Delsarte–Yudin bounds for 59 particles on the sphere S³ with the double-Gaussian potential exp(−2.5r²) − 0.5 exp(−7.5r²)

N = 59 classical particles lie on the unit sphere in ℝ⁴, and r is the chord between two. The energy E sums exp(−2.5r²) − 0.5 exp(−7.5r²) over all 1711 pairs, and E₀ is its minimum. Particles may coincide.

Bounds are rounded outwards (lower ones down, upper ones up). Gaps and the slack on the trial come from the printed bounds.

Write exp(−2.5r²) − 0.5 exp(−7.5r²) as f(t), with t = x·y = 1 − r²/2. The zonal polynomials of S³ are P₁ = t, P₂ = (4t² − 1)/3, P₃ = 2t³ − t, P₄ = (16t⁴ − 12t² + 1)/5, P₅ = (16t⁵ − 16t³ + 3t)/3, … By the addition theorem, each structure factor S_k = 1 + (2/59) Σ_pairs P_k(t) is a sum of squares. For h = Σ c_k P_k,
E = 1740.5 c₀ − 29.5 h(1) + Σ_pairs (f − h) + 29.5 Σ_(k≥1) c_k S_k,
so E₀ ≥ 1740.5 c₀ − 29.5 h(1) if h ≤ f and c₁, c₂, … ≥ 0. Numerically f = 0.0589 + 0.165 P₁ + 0.205 P₂ + 0.156 P₃ + 0.0717 P₄ + 0.00358 P₅ − 0.0308 P₆ − 0.0387 P₇ − 0.0332 P₈ + … The negative P₆ term rules out h = f.

Linear programs find h, and interval arithmetic proves h ≤ f. The dual optimum (uncertified) gives a particle w partners at each contact point t, and its first negative S_k shows the least degree worth trying next.
degree | t (w) with w ≥ 0.01 | f(t) | lower bound | next S_k ≤ −0.002 (k ≤ 20) | seconds
1 | −0.017 (58) | 0.006 | 10.5 | S₂ = −18 | 0.02
2 | −1 (11.4), 0.224 (46.6) | 5×10⁻⁵, 0.021 | 28.3 | S₃ = −20 | 0.03
3 | −0.514 (28.4), 0.459 (29.6) | 0.001, 0.067 | 58.7 | S₄ = −9.8 | 0.03
4 | −1 (3.3), −0.379 (27.8), 0.44 (25.4), 1 (1.6) | 5×10⁻⁵, 0.001, 0.061, 0.5 | 69.87 | S₅ = −2.4 | 0.03
5 | −1 (3), −0.408 (26.6), 0.408 (26.6), 1 (2) | 5×10⁻⁵, 0.001, 0.052, 0.5 | 70.03 | – | 0.03

The best of 300 descents puts the particles on 22 sites, to within r = 0.02: 16 sites holding 3, 5 sites holding 2 and 1 site holding 1. Between sites t runs from −1 to 0.637. Its S_k start 0.0034, 0.0069, 0.020, 0.079, 0.36, 12, 0.47, 1.9. Its verified energy gives 70.03 ≤ E₀ ≤ 71.40. Random positions average 100.77, so the correlation energy (the amount that the upper bound saves) is 29.37. Relative to the correlation energy, the gap is 207% at degree 1, 147% at 2, 43% at 3, 5.2% at 4 and 4.7% at 5.

A short certificate is exactly
h = 0.04854 + 0.1373 P₁ + 0.1607 P₂ + 0.1126 P₃ + 0.0407 P₄,
with h ≤ f proved on 10 subintervals. It has h(1) = 0.49984 against f(1) = 0.5, so E₀ ≥ 69.73. Its slack on the trial is 1.67. From unrounded values, the S_k supply 12.5% of that, including S₃ (4.0%) and S₄ (5.7%). The table shares out the rest, assigning the trial's pairs to the nearest local minimum of f − h.
t | P₁, P₂, P₃, P₄ | f | h | pairs | share of slack
−1 | −1, 1, −1, 1 | 0.00005 | 0.00004 | 86 | 2.9%
−0.38 | −0.38, −0.141, 0.27, −0.08 | 0.00101 | 0.00092 | 798 | 26.9%
0.44 | 0.44, −0.075, −0.27, −0.145 | 0.06070 | 0.06062 | 774 | 57.2%
1 | 1, 1, 1, 1 | 0.50000 | 0.49984 | 53 | 0.5%

The same h gives E₀ ≥ 0.02427N² − 0.24992N for every N.
N | lower | trial's sites × occupancy | upper
57 | 64.60 | 13×3 + 9×2 | 66.27
58 | 67.14 | 16×3 + 5×2 | 68.70
59 | 69.73 | 16×3 + 5×2 + 1×1 | 71.40
60 | 72.37 | 19×3 + 1×2 + 1×1 | 73.74
61 | 75.06 | 18×3 + 3×2 + 1×1 | 76.75

Must particles come close? If all pairs have r ≥ r₀, h ≤ f is only needed there, and degree 20 gives E ≥ 70.32 for r₀ = 0.05, E ≥ 71.15 for r₀ = 0.1 and E ≥ 74.32 for r₀ = 0.2. The last exceeds the upper bound, so every ground state has a pair with r < 0.2.